Closed-form bounds for a C₂₁H₁₅ radical with four hexagons in the Hubbard model

The molecule is C₂₁H₁₅, with the SMILES [CH2]c1c2ccccc2cc2c(-c3ccccc3)cccc12. Its 21 carbons, numbered in that order, have one π orbital each, and the 24 bonds are 1–2–…–17, 18–19–20–21, 2–21, 3–8, 10–21, 11–18 and 12–17. The Hamiltonian is H = −t Σ hᵢⱼ + U Σ nᵢ↑nᵢ↓, where hᵢⱼ = Σσ (c†ᵢσ cⱼσ + h.c.) hops along a bond. Here t = 1 and U = 1, so energies are in units of t.

We bracket E₀, the lowest energy of this finite lattice model with 21 π electrons, from the bond graph and its spectrum. Working figures are rounded, while bounds come from interval arithmetic.

Bounds are rounded outwards (lower ones down, upper ones up), and working figures to the nearest. Gaps and percentages come from the printed bounds, and a percentage after “at least” is rounded down.

The graph is bipartite, with the 11 atoms 1, 3, 5, 7, 9, 11, 13, 15, 17, 19 and 21 on one sublattice and 10 on the other, so by Lieb's theorem the ground state has spin 1/2. Its adjacency matrix A has one zero eigenvalue, and the others are ±x, where y = x² solves y¹⁰ − 24y⁹ + 242y⁸ − … + 236 = 0. So x = 2.5036, 2.1961, 1.9285, 1.6059, 1.4142, 1.2332, 1 (twice), 0.8464 and 0.6111. Dropping the repulsion gives E₀ ≥ −2Σx ≥ −28.679.

At half filling the repulsion equals 0.5Σ(nᵢ − 1)². Give each atom all of its repulsion and half of each hop. Its d neighbours act as one orbital with hopping √d/2, so that star's lowest energy is 0.25 − √(0.0625 + d). With one of degree 1, 13 of degree 2 and seven of degree 3, E₀ ≥ −0.7808 − 13×1.1862 − 7×1.5000 = −26.7014.

Langer and Mattis's bound splits H − 5.25 by spin, into two copies of Tσ + 0.25Σsᵢ(nᵢσ − ½), where Tσ is one spin's hopping and sᵢ = 2nᵢ,−σ − 1 = ±1 is conserved. With s the diagonal matrix of those signs, each is at least −½tr√(A² + 0.0625 − 0.25(As + sA)). Changing sign on one sublattice reverses only the last term, so by concavity it can be dropped:
E₀ ≥ 5.25 − tr√(A² + 0.0625) ≈ 5.25 − 2(2.5161 + 2.2103 + 1.9446 + 1.6252 + 1.4361 + 1.2583 + 2×1.0308 + 0.8825 + 0.6603) − 0.25 = −24.1900, and the certified bound is E₀ ≥ −24.191.

For upper bounds, let the two spins fill the negative levels of −A with opposite staggered potentials ±Δ. At Δ = 0.05, with ω = √(x² + Δ²), each eigenvalue ±x contributes −x²/ω to the hopping energy and Δ/ω to the total staggered moment.

x | eigenvalues | ω | x²/ω | Δ/ω
2.5036 | 2 | 2.5041 | 2.5031 | 0.0200
2.1961 | 2 | 2.1967 | 2.1955 | 0.0228
1.9285 | 2 | 1.9291 | 1.9279 | 0.0259
1.6059 | 2 | 1.6067 | 1.6051 | 0.0311
1.4142 | 2 | 1.4151 | 1.4133 | 0.0353
1.2332 | 2 | 1.2342 | 1.2322 | 0.0405
1.0000 | 4 | 1.0012 | 0.9988 | 0.0499
0.8464 | 2 | 0.8479 | 0.8449 | 0.0590
0.6111 | 2 | 0.6131 | 0.6091 | 0.0816
0.0000 | 1 | 0.0500 | 0.0000 | 1.0000

The hopping energy is −28.6574, and the moment per atom is m = 0.08724. Each atom's double occupancy is (1 − mᵢ²)/4, and uneven moments only lower the total, so this spin-density wave's repulsion is at most 5.25(1 − m²) ≈ 5.2100, and E₀ ≤ −23.447. A self-consistent unrestricted determinant reaches −23.486, with |n↑ − n↓| = 0.39 (1), 0.32 (9), 0.09 (3, 7, 21), 0.08 (5, 11, 19), 0.07 (2), 0.04 (4, 20), 0.03 (6, 8, 10, 18), 0.02 (13, 15, 17) and 0.01 (12, 14, 16) on the atoms in brackets.

A product of singlets puts the six-electron ground state on the hexagons {3, 4, 5, 6, 7, 8}, {10, 11, 18, 19, 20, 21} and {12, 13, 14, 15, 16, 17} (at most −6.6011 each) and the two-electron one on 1–2 (0.5 − √4.25 = −1.5616), and leaves one electron on atom 9. The other five bonds average to zero, so E₀ ≤ −21.364.

With the unrestricted determinant, −24.191 ≤ E₀ ≤ −23.486, a gap of 3.0% of that state's binding energy from separate atoms. A matrix-product state of bond dimension 200 reaches −23.815, so at least 46% of that gap is on the upper side. The ground state is also a trial state at any other U′, with energy E₀ + (U′ − 1)D, where D = Σ⟨nᵢ↑nᵢ↓⟩. Langer and Mattis's bound is −28.679 at U′ = 0 and −20.639 at U′ = 2, so (−20.639 + 23.815)/1 ≤ D ≤ (−23.815 + 28.679)/1. The mean double occupancy D/21 therefore lies between 0.151 and 0.232.